Testing a local energy with a kink for a quartic-plus-sextic potential on the line

(a) A particle on the line has H = −d²/dx² + V with V = 2x⁶ + x⁴/4 (ħ²/2m = 1). E₀ is its lowest energy. It is claimed that ξ = exp(3|x|/2 − 9x²/5) has Hξ/ξ ≥ C = 27/20 for x ≠ 0, and hence that E₀ ≥ C. Check the argument and its conclusion.
(b) As in (a), with V = 2x⁶ + 2x⁴, ξ = exp(3|x|/2 − 2x²) and C = 7/4.
(c) As in (a), with V = 2x⁶ + 9x⁴, ξ = exp(3|x|/2 − 5x²/2) and C = 11/4.

Bounds are rounded outwards (lower ones down, upper ones up). Gaps and percentages come from the rounded numbers as printed.

(a) The ground state has no node, so work among even states. By symmetry all formulas are written for x > 0.

With W = −ξ′/ξ = 18x/5 − 3/2 and U = V + W′ − W²,
  W′ = 18/5 and W² = 324x²/25 − 54x/5 + 9/4
  U = 2x⁶ + x⁴/4 − 324x²/25 + 54x/5 + 27/20
  U − 27/20 = 2x⁶ + x⁴/4 − 324x²/25 + 54x/5 = x(x − 21/20)²(2x³ + 21x²/5 + 1373x/200 + 4893/500) + 351x²/16000 + 2187x/200000 ≥ 0
so the premise is right. But W jumps from 3/2 to −3/2 at the origin, which adds −3δ(x) to U. The argument proves only H + 3δ(x) ≥ 27/20.

For real W(x), integrating ‖ψ′ + Wψ‖² by parts gives H = A†A + U, with A = d/dx + W and U = V + W′ − W² (W(0) = 0 leaves no boundary term). As A†A ≥ 0, E₀ ≥ inf U, and a number lies under U if the difference can be written with no negative term. With W = kx³ + bx² + ax, U = (2 − k²)x⁶ − 2bkx⁵ + (−2ak − b² + 1/4)x⁴ − 2abx³ + (3k − a²)x² + 2bx + a, and inf U is largest near a = 1.46, b = −0.352 and k = 1.15. For W = 28x³/25 − 8x²/25 + 36x/25,
  W′ = 84x²/25 − 16x/25 + 36/25 and W² = 784x⁶/625 − 448x⁵/625 + 416x⁴/125 − 576x³/625 + 1296x²/625
  U = 466x⁶/625 + 448x⁵/625 − 1539x⁴/500 + 576x³/625 + 804x²/625 − 16x/25 + 36/25
  U − 34/25 = (x − 1/4)²[(x − 11/12)²(466x²/625 + 4606x/1875 + 1571/1500) + (1/4)(x − 7/6)² + 97x/33750 + 787/86400] + 319x/160000 + 809/256000 ≥ 0
so E₀ ≥ 34/25 = 1.36. That exceeds C, so the conclusion happens to be true.

Upper bound. The mean energy of any trial state is at least E₀. The state ψ = e^(−ax²/2) has ⟨xⁿ⁺²⟩/⟨xⁿ⟩ = (n + 1)/(2a), and kinetic energy a/2. So ⟨H⟩ = a/2 + 15/(4a³) + 3/(16a²), which has a minimum near a = 2.22, and a = 2 gives E₀ ≤ 1 + 15/32 + 3/64 = 97/64 < 1.516.

A more flexible state does better. Take ψ = (1 + 3x²/2)φ with φ = e^(−15x²/8), so that ψ′/φ = −45x³/8 − 3x/4. Averaging over the normalized φ², ⟨xⁿ⁺²⟩/⟨xⁿ⟩ = 2(n + 1)/15, so ⟨x²⟩ = 2/15, ⟨x⁴⟩ = 4/75, ⟨x⁶⟩ = 8/225, ⟨x⁸⟩ = 112/3375 and ⟨x¹⁰⟩ = 224/5625. Then
  norm = ⟨9x⁴/4 + 3x² + 1⟩ = 3/25 + 2/5 + 1 = 38/25
  kinetic = ⟨2025x⁶/64 + 135x⁴/16 + 9x²/16⟩ = 9/8 + 9/20 + 3/40 = 33/20
  potential = ⟨9x¹⁰/2 + 105x⁸/16 + 11x⁶/4 + x⁴/4⟩ = 112/625 + 49/225 + 22/225 + 1/75 = 2858/5625
and E₀ ≤ (33/20 + 2858/5625)/(38/25) = 48557/34200 < 1.420.

So 1.360 ≤ E₀ ≤ 1.420, a gap of 4.3% of the zero-point energy. Numerically (uncertified) E₀ ≈ 1.4036. On the same scale the lower bound misses it by 3.1%, and the upper bounds 1.516 and 1.420 by 8.0% and 1.2%. C = 1.35 lies below the numerical E₀ by 3.8% of that scale.

(b) With W = −ξ′/ξ = 4x − 3/2 and U = V + W′ − W²,
  W′ = 4 and W² = 16x² − 12x + 9/4
  U = 2x⁶ + 2x⁴ − 16x² + 12x + 7/4
  U − 7/4 = 2x⁶ + 2x⁴ − 16x² + 12x = x(x − 1)²(2x³ + 4x² + 8x + 12) ≥ 0
so the premise is right. But W jumps from 3/2 to −3/2 at the origin, which adds −3δ(x) to U. The argument proves only H + 3δ(x) ≥ 7/4.

The state ψ = e^(−ax²/2) has ⟨xⁿ⁺²⟩/⟨xⁿ⟩ = (n + 1)/(2a), and kinetic energy a/2. So ⟨H⟩ = a/2 + 15/(4a³) + 3/(2a²), which has a minimum near a = 2.47, and a = 5/2 gives E₀ ≤ 5/4 + 6/25 + 6/25 = 173/100 = 1.73. That is less than C, so the conclusion is false.

A valid lower bound. With W = kx³ + bx² + ax, U = (2 − k²)x⁶ − 2bkx⁵ + (−2ak − b² + 2)x⁴ − 2abx³ + (3k − a²)x² + 2bx + a, and inf U is largest near a = 1.68, b = −0.187 and k = 1.19. For W = 6x³/5 − x²/6 + 5x/3,
  W′ = 18x²/5 − x/3 + 5/3 and W² = 36x⁶/25 − 2x⁵/5 + 145x⁴/36 − 5x³/9 + 25x²/9
  U = 14x⁶/25 + 2x⁵/5 − 73x⁴/36 + 5x³/9 + 37x²/45 − x/3 + 5/3
  U − 817/500 = (x − 1/5)²[x(x − 19/20)²(14x/25 + 211/125) + (776161/864000)(x − 840/881)² + 499x²/172800] + 97x²/56250 + 646x/703125 ≥ 0
so E₀ ≥ 817/500 = 1.634.

So 1.634 ≤ E₀ ≤ 1.730, a gap of 5.8% of the zero-point energy. Numerically (uncertified) E₀ ≈ 1.6571. On the same scale the lower bound misses it by 1.4%, and the upper by 4.4%. C = 1.75 lies above the numerical E₀ by 5.6% of that scale.

(c) With W = −ξ′/ξ = 5x − 3/2 and U = V + W′ − W²,
  W′ = 5 and W² = 25x² − 15x + 9/4
  U = 2x⁶ + 9x⁴ − 25x² + 15x + 11/4
  U − 11/4 = 2x⁶ + 9x⁴ − 25x² + 15x = x²(x − 4/5)²(2x² + 16x/5 + 321/25) + (2312/125)x(x − 9/10)² + 47x²/625 + 57x/3125 ≥ 0
so the premise is right. But W jumps from 3/2 to −3/2 at the origin, which adds −3δ(x) to U. The argument proves only H + 3δ(x) ≥ 11/4.

The state ψ = e^(−ax²/2) has ⟨xⁿ⁺²⟩/⟨xⁿ⟩ = (n + 1)/(2a), and kinetic energy a/2. So ⟨H⟩ = a/2 + 15/(4a³) + 27/(4a²), which has a minimum near a = 3.24, and a = 3 gives E₀ ≤ 3/2 + 5/36 + 3/4 = 43/18 < 2.389. That is less than C, so the conclusion is false.

A valid lower bound. With W = bx³ + ax, U = (2 − b²)x⁶ + (9 − 2ab)x⁴ + (3b − a²)x² + a, and inf U is largest near a = 2.29 and b = 1.41. For W = 11x³/8 + 9x/4,
  W′ = 33x²/8 + 9/4 and W² = 121x⁶/64 + 99x⁴/16 + 81x²/16
  U = 7x⁶/64 + 45x⁴/16 − 15x²/16 + 9/4
  U − 139/64 = 7x⁶/64 + 45x⁴/16 − 15x²/16 + 5/64 = (45/16)(x² − 1/6)² + 7x⁶/64 ≥ 0
so E₀ ≥ 139/64 > 2.171.

So 2.171 ≤ E₀ ≤ 2.389, a gap of 9.4% of the zero-point energy. Numerically (uncertified) E₀ ≈ 2.3110. On the same scale the lower bound misses it by 6.1%, and the upper by 3.4%. C = 2.75 lies above the numerical E₀ by 19% of that scale.